CH₃ torsion in 2-fluoro-3-methylpyridine: the A–E splitting

The CH₃ group of 2-fluoro-3-methylpyridine (SMILES Cc1cccnc1F) turns about its C–C bond. In cm⁻¹, on 2π-periodic functions,

H = −5.39 d²/dφ² + V, V = 287(1 − cos 3φ)/2 − 5(1 − cos 6φ)/2.

V was fitted to MP2/def2-TZVP energies along a relaxed scan, and F = 5.39 comes from the reduced moment of inertia; the rounded numbers define H.

H mixes the waves exp(imφ) only within a class of m modulo 3. Let E_A and E_E be the lowest levels for m ≡ 0 and m ≡ 1, and bound δ = E_E − E_A. All claims are about this model, not about experiment.

Bounds, including derived ones, are rounded outwards (lower ones down, upper ones up). Widths, ratios and the difference of two Ritz values come from the printed numbers.

With c = cos 3φ, V = 138.5 − 143.5c + 5c² ≥ 0. The positive function exp(bc) has local energy Hψ/ψ = V + 48.51(bc − b²(1 − c²)). At b = 1.05 that is 85.01772 − 92.5645c + 58.48228c², least at c = 0.791, so by Barta's inequality both levels are at least 48.39.

In plane waves the diagonal is 5.39m² + 141, and m is coupled to m ± 3 by −71.75 and to m ± 6 by 1.25. For E_E keep the 3 waves m = −2, 1, 4, whose diagonal entries are 162.56, 146.39, 227.24. The lowest eigenvector of this block is about (0.551, 0.766, 0.332), and gives E_E ≤ 63.7.

Since V ≥ 0 and E_E ≤ 63.7, on the omitted waves H − E_E is at least the diagonal matrix 5.39m² − 63.7, which is 71.05 at m = −5, 200.41 at m = 7, 281.26 at m = −8 and 475.3 at m = 10, and larger beyond. Eliminating them (a Schur complement) therefore takes at most Σₘ H_am H_mb/(5.39m² − 63.7) from the block, as a matrix in a and b. The corners lose 71.75²/71.05 + 1.25²/281.26 = 72.462 at m = −2 and 71.75²/200.41 + 1.25²/475.3 = 25.691 at m = 4; the off-diagonal entries beside them lose −1.26 and −0.448, and the diagonal loses 0.0298 at m = 1. With 32.0 subtracted from its diagonal, the lowered block has the positive pivots 58.10, 28.84, 0.66. So E_E ≥ 32.0.

Keeping more waves of least |m| in each class gives:

waves | E_A | E_E | δ | width/final δ | time
1 | ≤ 141.0 | ≤ 146.4 | no bound | – | 1 ms
3 | [45.7, 61.5] | [32.0, 63.7] | [−30, 18] | 970 | 6 ms
5 | [54.15, 54.47] | [54.07, 54.73] | [−0.40, 0.58] | 20 | 10 ms
7 | [54.2413, 54.2438] | [54.2900, 54.2971] | [0.0462, 0.0558] | 0.19 | 20 ms
9 | [54.2417395, 54.2417456] | [54.291374, 54.291400] | [0.049628, 0.049661] | 0.00066 | 40 ms
11 | [54.24174018, 54.24174019] | [54.29137750, 54.29137754] | [0.04963731, 0.04963736] | 1.0×10⁻⁶ | 60 ms

With 1 wave the omitted floor, 48.51 at |m| = 3, is not above the rounded upper bound 141, so E_A has no Schur bound. Barta's bound misses E_A by 5.9, or 120 times δ, and the Schur bound overtakes it with 5 waves. The two levels' brackets separate with 7 waves. The difference of two Ritz values is no bound: with 5 waves it is 0.26. For 2-fluoro-3-methylpyridine the splitting is 1.4880 to 1.4881 GHz, 0.00921 of the free rotor's value 5.39 cm⁻¹.

Changing one thing at a time:

change | waves | E_A | δ | lower end/0.04963731
CD₃ (F = 2.75) | 13 | [39.347, 39.348] | [0.0009199, 0.0009200] | 0.0185
CT₃ (F = 1.87) | 15 | [32.647, 32.648] | [4.819×10⁻⁵, 4.820×10⁻⁵] | 0.000971
cos 6φ term dropped | 11 | [55.745, 55.746] | [0.0473571, 0.0473574] | 0.954
coefficient 287 lowered to 240 | 9 | [49.048, 49.049] | [0.09858, 0.09860] | 1.99
coefficient 287 raised to 330 | 11 | [58.607, 58.608] | [0.02749, 0.02750] | 0.554

Without the term in cos 6φ H is Mathieu's operator with q = 287/48.51 ≈ 5.91631. The deep-well formula 291.06·√(2/π)·q^(3/4)·exp(−4√q) gives 0.05243, which is 1.11 times the certified 0.0473571.

Gaps and ratios use the printed bounds unless stated. Intermediate decimals and uncertified values are each rounded from full precision. The final splitting is the row with 11 waves.